Lower bounds from smaller clusters, for α α p̄ K⁻ K⁻

Five point charges move in continuous three-dimensional space, with H = Σ pᵢ²/2mᵢ + Σᵢ<ⱼ qᵢqⱼ/rᵢⱼ and ħ = 1. Particles 1 to 5 are α, α, p̄, K⁻, K⁻, with charges +2, +2, −1, −1, −1 and masses 35.28, 35.28, 8.88, 4.672, 4.672 in muon masses, so that energies are in muonic hartree. Only Coulomb forces act, and nothing decays. E is the bottom of the spectrum, at zero total momentum, with identical particles symmetric in space. Labels such as 13 name groups of particles. Bound E by splitting H.

Bounds are rounded outwards (lower ones down, upper ones up). Gaps, and percentages of them, come from the printed numbers.

If H is split into pieces, E is at least the sum of their ground energies. An attraction −g/r with kinetic energy νk²/2, where the momentum k is conjugate to the separation, has the ground energy −g²/(2ν). An isolated pair has ν = 1/mᵢ + 1/mⱼ:
attracting pairs | g | ν | energy alone
13, 23 | 2 | 1/35.28 + 1/8.88 | −14.19
14, 15, 24, 25 | 2 | 1/35.28 + 1/4.672 | −8.251

Drop the repulsions (12, 34, 35, 45) and divide each particle's kinetic energy equally among its attractions. Rounded down, the pairs get ν₁₃ = ν₂₃ = 0.06575; ν₁₄ = ν₁₅ = ν₂₄ = ν₂₅ = 0.1164, so E ≥ −½[2 × 4/0.06575 + 4 × 4/0.1164] ≥ −129.566. Better, particle 1 gives all to 13; 2 gives all to 23; 3 gives 0.5 to 13 and 0.5 to 23; 4 gives 0.5 to 14 and 0.5 to 24; 5 gives 0.5 to 15 and 0.5 to 25. Then ν₁₃ = ν₂₃ = 0.08465; ν₁₄ = ν₁₅ = ν₂₄ = ν₂₅ = 0.1070, and E ≥ −½[2 × 4/0.08465 + 4 × 4/0.1070] ≥ −122.020.

At zero total momentum p₁ can be eliminated, and any combination Σcₙpₙ with cⱼ − cᵢ = 1 (and c₁ = 0) is conjugate to the separation of i and j. A semidefinite program picks
k₁₃ = 0.408p₂ + p₃ + 0.253p₄ + 0.253p₅, ν₁₃ = 0.0996
k₁₄ = 0.204p₂ + 0.126p₃ + p₄ + 0.129p₅, ν₁₄ = 0.1409
k₁₅ = 0.204p₂ + 0.126p₃ + 0.129p₄ + p₅, ν₁₅ = 0.1409
k₂₃ = −0.408p₂ + 0.592p₃ − 0.155p₄ − 0.155p₅, ν₂₃ = 0.0996
k₂₄ = −0.204p₂ − 0.078p₃ + 0.796p₄ − 0.075p₅, ν₂₄ = 0.1409
k₂₅ = −0.204p₂ − 0.078p₃ − 0.075p₄ + 0.796p₅, ν₂₅ = 0.1409
To three decimals, Σνk² is 0.057p₂² + 0.141p₃² + 0.242p₄² + 0.242p₅² + 0.057p₂·p₃ + 0.057p₂·p₄ + 0.057p₂·p₅ + 0.056p₃·p₄ + 0.056p₃·p₅ + 0.057p₄·p₅, and twice the kinetic energy is 0.057p₂² + 0.141p₃² + 0.242p₄² + 0.242p₅² + 0.057p₂·p₃ + 0.057p₂·p₄ + 0.057p₂·p₅ + 0.057p₃·p₄ + 0.057p₃·p₅ + 0.057p₄·p₅. Unrounded, the latter minus the former is positive semidefinite. So E ≥ −½[2 × 4/0.0996 + 4 × 4/0.1409] ≥ −96.939.

A triple can also keep part of a repulsion. Each takes a positive part of the kinetic form, which fixes its three ν (rounded here, with their shares of the isolated values; the rest of each is spent in triples that lack that pair). Its energy is at least inf (hφ)/φ for its Hamiltonian h and any φ > 0 (Barta). Here log φ is a polynomial of 255 terms in compactified distances, and Bernstein expansions verify the infimum. With optimized shares:
134 (and likewise 135, 234, 235): potential −0.35/r₁₃ − 0.48/r₁₄ + 0.5/r₃₄, with ν₁₃ = 0.02208 (16%), ν₁₄ = 0.04152 (17%), ν₃₄ = 0.00592 (1.8%). Its pair 14 alone would have −2.775, and the triple is above −2.7985.
145 (and likewise 245): potential −0.44/r₁₄ − 0.44/r₁₅ + 0.5/r₄₅, with ν₁₄ = 0.03877 (16%), ν₁₅ = 0.03877 (16%), ν₄₅ = 0.00875 (2.0%). Its pair 14 alone would have −2.497, and the triple is above −2.5201.
123: potential −1.3/r₁₃ − 1.3/r₂₃ + 1.6/r₁₂, with ν₁₃ = 0.08931 (63%), ν₂₃ = 0.08931 (63%), ν₁₂ < 0.00001. Its pair 13 alone would have −9.461, and the triple is above −9.7293.
124 (and likewise 125): potential −1.08/r₁₄ − 1.08/r₂₄ + 1.2/r₁₂, with ν₁₄ = 0.1298 (54%), ν₂₄ = 0.1298 (54%), ν₁₂ < 0.0001. Its pair 14 alone would have −4.493, and the triple is above −4.9619.
So E ≥ −4 × 2.7985 − 2 × 2.5201 − 9.7293 − 2 × 4.9619 ≥ −35.888.

From above, 300 correlated Gaussians give E ≤ −27.321, in ball arithmetic. Relative to that energy:
pieces | E ≥ | gap | seconds
pairs, equal shares | −129.566 | 374% | –
pairs, tuned shares | −122.020 | 347% | –
pairs, mixed momenta | −96.939 | 255% | 0.04
triples | −35.888 | 31% | 130
Thus −35.888 ≤ E ≤ −27.321, from the row for triples. Triples close 88% of the gap that pairs leave.

The rest is uncertified. The triples' own trial energies add up to −35.322, so up to about 6.6% of their gap comes from bounding them, and the rest from the splitting. With the repulsions dropped, the best triples would give about −92.8. In the Gaussian state the repulsion is 16.6 (12), 9.32 (34, 35) and 4.23 (45), or 43% of the pairs' gap of 69.618. Each triple's mean in that state exceeds its bound. The last column is the loss, relative to |E|, of the best splitting without that triple and its copies.
triple | mean | excess, over all copies | loss without it
134 (×4) | −1.7383 | 4.2408 | 25%
145 (×2) | −1.4228 | 2.1946 | 8.2%
123 | −8.9923 | 0.7370 | 44%
124 (×2) | −4.2650 | 1.3938 | 62%

The relaxations' optimal ⟨1/r⟩, beside the Gaussian state's:
pairs | coupling | pairs' optimum | triples' optimum | Gaussians
12 | +4 | dropped | 3.6 | 4.15
13, 23 | −2 | 20.1 | 9.4 | 9.03
14, 15, 24, 25 | −2 | 14.2 | 6.5 | 6.08
34, 35 | +1 | dropped | 1.8 | 4.66
45 | +1 | dropped | 1.5 | 4.23